Density-matrix conditions for a Möbius ladder with 6 rungs in the attractive Hubbard model

The 12 sites have one orbital each, and the 18 bonds are 1–2–…–12, 1–7, 1–12, 2–8, 3–9, 4–10, 5–11 and 6–12. The Hamiltonian is H = −t Σ hᵢⱼ + U Σ nᵢ↑nᵢ↓, where hᵢⱼ = Σσ (c†ᵢσ cⱼσ + h.c.) hops along a bond. Here t = 1 and U = −2, so energies are in units of t.

We bound E₀, the lowest energy of this finite lattice model with 10 electrons and any spin, by minimizing ⟨H⟩ under conditions that every two-electron density matrix obeys. The dual solutions are verified in interval arithmetic.

Bounds are rounded outwards (lower ones down, upper ones up, after a tiny safety margin that can shift even round values). Gaps, gains and their percentages come from the printed numbers.

The one-electron levels are −3, −2 (twice), −0.732 (twice), 0 (twice), 1 (three times) and 2.732 (twice), so 10 free electrons close a shell below a gap of 0.732. The best determinant found gives E₀ ≤ −21.0948 and a Lanczos vector of spin 0 over 627,264 determinants gives E₀ ≤ −21.8762, a correlation energy of 0.7814.

Averaged over spin rotations and the 24 permutations of the sites that preserve H, the one- and two-electron density matrices have 287 distinct entries, which fix ⟨H⟩ and are tied by ⟨Σnᵢ⟩ = 10 and ⟨c†c(Σnᵢ − 10)⟩ = 0. Condition D asks for ⟨A†A⟩ ≥ 0 for every combination A of products cc, which gives blocks of 78 singlet and 66 triplet pairs. Alone, it lets all 45 electron pairs take the ground state of two electrons with the one-body terms divided by 9. That energy is at least −2.0744 for a singlet and −0.5556 for a triplet, so E₀ ≥ 45×(−2.0744) = −93.3480.

Q does the same for c†c†, and G for c†c less a constant, with 144 charge and 144 spin operators. T1 and T2 ask for ⟨A†A + AA†⟩ ≥ 0 with A made of ccc or of c†cc, in which three-electron terms cancel. Here their terms lie on at most two sites or on one of the 36 connected triples. Symmetry splits the blocks further.

conditions | largest block | seconds | E₀ ≥ | gap/correlation energy
DQ | 24 | 0.3 | −92.329 | 9016%
DG | 36 | 0.6 | −22.138 | 34%
DQG | 36 | 1.0 | −22.0994 | 29%
DQG + T1 | 51 | 1.4 | −22.0981 | 28%
DQG + T2 terms within a bond | 36 | 1 | −22.0994 | 29%
DQG + T2 terms on any two sites | 102 | 2.3 | −22.0945 | 28%
DQG + T1 + T2 | 156 | 5.4 | −22.0561 | 23%

The optima found violate the missing conditions by these lowest eigenvalues, for A with a unit vector of coefficients over distinct products of spin orbitals.

optimum | Q (singlet, triplet) | G (charge, spin) | T1 (spin ½, 3/2) | T2 (spin ½, 3/2)
D | −0.52, −0.41 | −5.6, −6.5 | −0.70, −0.43 | −5.6, −5.4
DQ | imposed | −4.0, −4.0 | −0.45, −0.39 | −4.0, −4.0
DG | −0.048, −0.012 | imposed | −0.0062, ≥ 0 | −0.011, −0.0029
DQG | imposed | imposed | −0.0023, ≥ 0 | −0.0062, −0.0027
DQG + T1 | imposed | imposed | imposed | −0.0061, −0.0027

A most violated T2 operator at the DQG optimum has 0%, 81% and 19% of its weight on one, two and three sites. Of the 0.0433 that T1 and T2 gain together, T1 alone brings 3% and T2 within bonds 0%. Taking one block out of DQG lowers its unrounded bound by 69.559 for G's spin block, 0.089 for G's charge block, 0.032 for Q's singlets, 0.029 for D's singlets, 0.024 for D's triplets and 0.001 for Q's triplets. Some of the uncertified optimal moments compare with the symmetry-averaged trial state's as follows.

moment | DQ | DQG | all five | trial state
⟨n₁↑n₁↓⟩ | 3.703 | 0.259 | 0.254 | 0.240
⟨h₁₂⟩ | 0.202 | 1.104 | 1.108 | 1.147
⟨h₁₇⟩ | 0.173 | 0.438 | 0.443 | 0.391
⟨S₁·S₂⟩ | −0.022 | −0.082 | −0.085 | −0.095
⟨S₁·S₇⟩ | −0.017 | −0.014 | −0.017 | −0.013
natural occupation 4 | 1.000 | 1.753 | 1.758 | 1.845
natural occupation 5 | 1.000 | 1.753 | 1.758 | 1.845
natural occupation 6 | 0.899 | 0.199 | 0.201 | 0.127
natural occupation 7 | 0.899 | 0.199 | 0.201 | 0.127

As the electron number N varies, the first three rungs give these lower bounds.

N | best determinant | trial spin | E₀ ≤ | DQ | DG | DQG | last gap/correlation energy
6 | −15.499 | 0 | −15.920 | −33.375 | −15.981 | −15.980 | 14%
7 | −16.739 | 1/2 | −17.178 | −45.214 | −17.625 | −17.578 | 91%
8 | −18.245 | 0 | −18.948 | −59.012 | −19.216 | −19.182 | 33%
9 | −19.546 | 1/2 | −20.164 | −74.730 | −20.712 | −20.669 | 82%
10 | −21.0948 | 0 | −21.8762 | −92.329 | −22.138 | −22.0994 | 29%
11 | −21.955 | 1/2 | −22.651 | −111.627 | −23.316 | −23.246 | 85%
12 | −23.091 | 0 | −23.926 | −132.001 | −24.354 | −24.294 | 44%